Is there a bond in the 5dδ state of NH⁷⁺?

An electron in ℝ³ has H = −½Δ − 7/r_A − 1/r_B in atomic units, with A and B fixed R apart. In ξ = (r_A+r_B)/R and η = (r_B−r_A)/R, the level that becomes 5d in the united atom, 5dδ, has axial angular momentum m = 2, 2 nodes in ξ and no node in η. With its energy E(R), does W = E + 7/R have a well, or dip under its limit at infinite R?

Bounds are rounded outwards (lower ones down, upper ones up), with distances after "good to" rounded up. The percentage and the limit on t come from the printed numbers, and are rounded down.

At large R, 5dδ becomes A's n = 5 parabolic state with n₁ = 2, n₂ = 0, at −49/50. There W ≈ −49/50 + 6/R + 15/(7R²) (uncertified), which repels at long range through the charges 1 and 6 of the fragments.

With E = −2p²/R², 2r_Ar_B(H−E) is the sum of X = −∂(ξ²−1)∂ + 4/(ξ²−1) + p²(ξ²−1) − 8Rξ on ξ > 1 and Y = −∂(1−η²)∂ + 4/(1−η²) + p²(1−η²) − 6Rη on |η| < 1. X's third eigenvalue α and Y's lowest β grow with p and cancel at the level, so 5dδ lies above a trial energy exactly when α + β > 0 there. On Laguerre and Legendre series, X and Y are diagonal plus a sum of squares. Dropping the squares beyond a cut gives exact floors under α and β, and zeroing the coefficients beyond it gives ceilings. At R = 41.7, cuts at N Laguerre and L Legendre terms give:
N | L | W ≥ | W ≤ | above −49/50?
4 | 10 | −1.237 | −0.751 | undecided
4 | 12 | −1.059 | −0.801 | undecided
4 | 14 | −0.915 | −0.824 | yes
4 | 16 | −0.851 | −0.832 | yes
4 | 18 | −0.838 | −0.834 | yes
4 | 20 | −0.836 | −0.834 | yes

By the virial theorem the product RE falls as R grows, with slope −⟨−½Δ⟩. So a floor under E at R keeps W ≥ −49/50 inwards as far as (RE + 7)/(−49/50). From R = 60:
E(60) ≥ −0.997, so RW ≥ 60×(−0.997) + 7 = −52.82, good to 53.9.
E(53.9) ≥ −0.998, so RW ≥ 53.9×(−0.998) + 7 = −46.7922, good to 47.8.
E(47.8) ≥ −1, so RW ≥ 47.8×(−1) + 7 = −40.8, good to 41.7.
E(41.7) ≥ −1.01, so RW ≥ 41.7×(−1.01) + 7 = −35.117, good to 35.9.
E(35.9) ≥ −1.01, so RW ≥ 35.9×(−1.01) + 7 = −29.259, good to 29.9.
E(29.9) ≥ −1.02, so RW ≥ 29.9×(−1.02) + 7 = −23.498, good to 24.
E(24) ≥ −1.02, so RW ≥ 24×(−1.02) + 7 = −17.48, good to 17.9.
E(17.9) ≥ −1.03, so RW ≥ 17.9×(−1.03) + 7 = −11.437, good to 11.7.
E(11.7) ≥ −1.06, so RW ≥ 11.7×(−1.06) + 7 = −5.402, good to 5.6.
E(5.6) ≥ −1.11, so RW ≥ 5.6×(−1.11) + 7 = 0.784, which isn't negative.
These 10 steps (0.1 s) prove W ≥ −49/50 for all R ≤ 60. They exclude neither a well above −49/50 nor one beyond 60. The 6/R alone would allow steps of 6/(49/50) ≈ 6.12; the first is 6.1, and the shortest but the last 5.8.

At R = 41.7, E ≤ −1.0027 lies at least 0.0227 under −49/50, which is at least 13.5% of the repulsion 7/41.7. Multiplying both charges by t and dividing R by t multiplies E by t² and the repulsion by t³, so 5dδ would dip under its limit for t < 0.135.